Freezing one spin at a time: a lower bound for a seven-site cluster with 11 bonds in the Hubbard model

The seven sites have one orbital each, and the 11 bonds are 1–2–…–7, 1–4, 1–5, 1–7, 2–7 and 3–6. The Hamiltonian is H = −t Σ hᵢⱼ + Σ εᵢnᵢ + U Σ nᵢ↑nᵢ↓, where hᵢⱼ = Σσ (c†ᵢσ cⱼσ + h.c.) hops along a bond. Here t = 1 and U = 6, so energies are in units of t. The site energy εᵢ is −1 on sites 2, 4, 5 and 7, and 0 elsewhere.

We bound E₀, the lowest energy of this finite lattice model with eight electrons, from below using only 7×7 matrices.

Bounds are rounded outwards (lower ones down, upper ones up, after a tiny safety margin that can shift even round values), unless marked “about”. Gaps and percentages come from the printed numbers.

The one-electron levels are −3.778, −2, −1, −0.711, 0, 1.489 and 2, so eight free electrons close a shell below a gap of 0.711. Minimizing the one-body part and the interaction separately gives about −8.98. From above, the best determinant found, which breaks spin symmetry with |n↑ − n↓| up to 0.87, gives −2.862 and a Lanczos vector of spin 0 over 1225 determinants gives E₀ ≤ −4.192, a correlation energy of 1.330.

Every multiplet has a state with four electrons of each spin. Write H = H↑ + H↓, where H↑ has the up spins' one-body terms and half of the interaction. The down electrons don't move in H↑ (a Falicov–Kimball model), so its minimum is found by freezing them on four sites, raising those by 3, and filling the lowest four levels. H↓ has the same minimum. There are 35 patterns, in 12 symmetry classes, and all were bounded in interval arithmetic in <0.01 s. These are the lowest eight and the highest two. A bond is cut if just one of its ends holds a frozen electron.

frozen on | equivalent patterns | bonds cut | moving electrons there | energy ≥
{1, 2, 3, 6} | 4 | 7 | 1.16 | −2.9293
{1, 3, 4, 5} | 4 | 5 | 1.21 | −2.7625
{1, 2, 3, 4} | 2 | 5 | 1.28 | −2.5078
{1, 2, 4, 6} | 2 | 9 | 1.34 | −2.4625
{3, 4, 5, 6} | 2 | 4 | 1.25 | −2.3955
{1, 2, 3, 5} | 4 | 7 | 1.33 | −2.2974
{1, 2, 4, 5} | 4 | 5 | 1.42 | −2.1885
{2, 3, 4, 6} | 2 | 6 | 1.30 | −2.1860
{2, 4, 5, 7} | 1 | 8 | 1.59 | −1.6272
{2, 3, 4, 5} | 4 | 6 | 1.59 | −1.6250

With {1, 2, 3, 6} frozen, the filled levels are −2.805, −1.560, −0.249 and 1.685, and the next is 2.280. Before rounding, the filled levels add up to the table's first energy, so E₀ ≥ 2×(−2.9293) = −5.8586. That closes 65% of the distance from −8.98 to the upper bound and leaves 125% of the correlation energy.

Nothing yet makes the frozen and the moving electrons share one density, as the two spins do at Sᶻ = 0 in any multiplet. Adding Σ wᵢ(nᵢ↑ − nᵢ↓) to H↑ and subtracting it from H↓ leaves H unchanged, and keeps the halves mirror images. A moving electron now pays wᵢ and a frozen one −wᵢ. The table gives mean densities per spin and site for the pattern above, each rounded on its own, and tuned values of w, with w₁ = 0.

equivalent sites | frozen | moving | trial state | w
1 | 1 | 0.11 | 0.55 | 0
2, 4, 5, 7 | 1/4 | 0.88 | 0.59 | 0.47
3, 6 | 1 | 0.18 | 0.55 | 0.2

lowest patterns now | bonds cut | filled levels' sum ≥ | Σw over the pattern | energy ≥
{2, 4, 5, 7} | 8 | −0.5516 | 1.88 | −2.4316
{1, 3, 4, 5} | 5 | −1.2868 | 1.14 | −2.4268
{3, 4, 5, 6} | 4 | −1.0846 | 1.34 | −2.4246
{2, 4, 5, 6} | 8 | −0.7629 | 1.61 | −2.3729
{1, 2, 4, 5} | 5 | −0.9171 | 1.41 | −2.3271
{2, 3, 4, 6} | 6 | −0.9142 | 1.34 | −2.2542

So E₀ ≥ 2×(−2.4316) = −4.8632, and the gap shrinks by 60%, to 50% of the correlation energy. For other U and electron numbers N the same steps give:

U | N | a lowest pattern at w = 0 | bonds cut | E₀ ≥ | with tuned w | E₀ ≤ (determinant)
−4 | 8 | {2, 4, 5, 7} | 8 | −27.596 | −27.062 | −26.672
0.5 | 8 | {1, 2, 4, 5} | 5 | −13.910 | −13.862 | −13.823
2 | 8 | {1, 3, 4, 5} | 5 | −11.082 | −10.871 | −10.369
4 | 8 | {1, 2, 3, 6} | 7 | −8.235 | −7.612 | −6.015
8 | 8 | {1, 2, 3, 6} | 7 | −3.594 | −2.385 | −0.335
16 | 8 | {1, 2, 3, 6} | 7 | 4.963 | 6.411 | 8.210
6 | 2 | {3} | 3 | −7.272 | −7.079 | −6.658
6 | 4 | {3, 6} | 4 | −11.010 | −9.677 | −8.579
6 | 6 | {1, 3, 6} | 8 | −11.012 | −9.687 | −8.171
6 | 10 | {1, 2, 3, 5, 6} | 6 | 3.989 | 5.201 | 6.387
6 | 12 | {2, 3, 4, 5, 6, 7} | 4 | 17.999 | 18.428 | 18.511